Ground-state bootstrap of three planar rotors with antiferromagnetic coupling

The angles φⱼ have period 2π, and nⱼ = −i ∂/∂φⱼ has no cut-off. H = 0.5n₁² + n₂² + n₃² + V, with
  V = −6 cos φ₁ − 6 cos φ₂ − 6 cos φ₃ + 4 cos(φ₁ − φ₃) + 4 cos(φ₂ − φ₃).
Bound the ground energy E₀ on both sides.

Bounds, including derived ones, are rounded outwards (lower ones down, upper ones up). Gaps and growth factors come from the printed numbers.

The ground state is invariant under (φ₁, φ₂, φ₃) → (−φ₁, −φ₂, −φ₃). For an angle θ, write i[H, θ] = 2κm with [θ, m] = i, and V′ = i[m, V]. The stationarity of m sin tθ is the recursion 2κt⟨m cos tθ m⟩ = ⟨V′ sin tθ⟩ − ½κt³⟨cos tθ⟩. For instance, at t = 1:
  θ = φ₁: κ = 0.5, m = n₁, V′ = 6 sin φ₁ − 4 sin(φ₁ − φ₃)
    ⟨m cos θ m⟩ = 3 − 0.25⟨cos φ₁⟩ − 2⟨cos φ₃⟩ − 3⟨cos 2φ₁⟩ + 2⟨cos(2φ₁ − φ₃)⟩
  θ = φ₁ − φ₃: κ = 1.5, m = (n₁ − 2n₃)/3, V′ = (6 sin φ₁ − 12 sin φ₃ − 12 sin(φ₁ − φ₃) − 8 sin(φ₂ − φ₃))/3
    ⟨m cos θ m⟩ = (−24 + 24⟨cos φ₁⟩ + 12⟨cos φ₃⟩ − 9⟨cos(φ₁ − φ₃)⟩ − 16⟨cos(φ₁ − φ₂)⟩ − 12⟨cos(2φ₁ − φ₃)⟩ − 24⟨cos(φ₁ − 2φ₃)⟩ + 24⟨cos(2φ₁ − 2φ₃)⟩ + 16⟨cos(φ₁ + φ₂ − 2φ₃)⟩)/36
  θ = φ₂: κ = 1, m = n₂, V′ = 6 sin φ₂ − 4 sin(φ₂ − φ₃)
    ⟨m cos θ m⟩ = 1.5 − 0.25⟨cos φ₂⟩ − ⟨cos φ₃⟩ − 1.5⟨cos 2φ₂⟩ + ⟨cos(2φ₂ − φ₃)⟩

For a real periodic F, H is the local energy ε = (H exp F)/exp F plus a positive form in the operators ∂ⱼ − ∂ⱼF. Take
  F = 1.6 cos φ₁ + 1.3 cos φ₂ + 1.2 cos φ₃ − 0.9 cos(φ₁ − φ₃) − 0.7 cos(φ₂ − φ₃)
  ∂₁F = −1.6 sin φ₁ + 0.9 sin(φ₁ − φ₃)
  ∂₂F = −1.3 sin φ₂ + 0.7 sin(φ₂ − φ₃)
  ∂₃F = −1.2 sin φ₃ − 0.9 sin(φ₁ − φ₃) − 0.7 sin(φ₂ − φ₃)
  ε = −3.3025 − 4.12 cos φ₁ − 3.86 cos φ₂ − 3.17 cos φ₃ + 0.64 cos 2φ₁ + 2.65 cos(φ₁ − φ₃) − 0.63 cos(φ₁ − φ₂) + 0.845 cos 2φ₂ + 2.6 cos(φ₂ − φ₃) + 0.72 cos 2φ₃ − 0.72 cos(2φ₁ − φ₃) − 1.08 cos(φ₁ − 2φ₃) − 0.91 cos(2φ₂ − φ₃) − 0.84 cos(φ₂ − 2φ₃) + 0.6075 cos(2φ₁ − 2φ₃) + 0.63 cos(φ₁ + φ₂ − 2φ₃) + 0.49 cos(2φ₂ − 2φ₃)
A sum of squares proves ε ≥ −11.35, so E₀ ≥ −11.35.

At level L, an operator O combines products of up to L of V's exponentials, and of up to L − 1 with one nⱼ. Every state has ⟨O†O⟩ ≥ 0, and the ground state is stationary and has ⟨O†[H, O]⟩ ≥ 0 too. The least and greatest ⟨H⟩ that they allow bound E₀, by exactly checked semidefinite duals. The gap is from the lower bound to the best trial energy, relative to the zero-point energy, E₀ − min V ≈ 4.14.

L | operators | lower, from ⟨O†O⟩ alone | lower | upper | gap | seconds
1 | 14 | −11.06 | −10.85 | none | 0.12 | 0.1
2 | 78 | −10.401 | −10.3707 | −9.37 | 0.0022 | 16

Trial states give E₀ ≤ −10.00 (a product state) and E₀ ≤ −10.3614 (all |nⱼ| ≤ 9). With constraints left out at level 2:

restriction | lower | distance from the best trial energy grows by
⟨O†[H, O]⟩ ≥ 0 only at level 1, stationarity kept | −10.397 | ×3.8
no new operator uses φ₁ − φ₃ | −10.389 | ×3.0
no new operator uses φ₃ | −10.396 | ×3.7

The constraints bound other means too. The last two columns are uncertified.

mean of | certified at level 2, with ⟨H⟩ ≤ the trial energy | an optimum of ⟨O†O⟩ ≥ 0 at level 1 | product state
cos(φ₁ − φ₃) | [−0.545, −0.476] | −0.44 | −0.39
cos(φ₂ − φ₃) | [−0.536, −0.471] | −0.45 | −0.38
cos φ₁ | [0.826, 0.839] | 0.79 | 0.81
cos φ₂ | [0.786, 0.800] | 0.75 | 0.77

O = 0.9 sin φ₁ + 0.4 sin φ₂ − sin φ₃ + 0.2 sin(φ₁ − φ₃) + 0.1 sin(φ₂ − φ₃) has zero mean, ⟨O[H, O]⟩ ≤ 1.012 and ⟨O²⟩ ≥ 1.981, so E₁ − E₀ ≤ 0.511 (diagonalization gives 0.399). The harmonic approximation min V + ½Σω, with min V ≈ −14.5 and ω ≈ 1.67, 3.18, 4.37, gives −9.89, which is provably too high.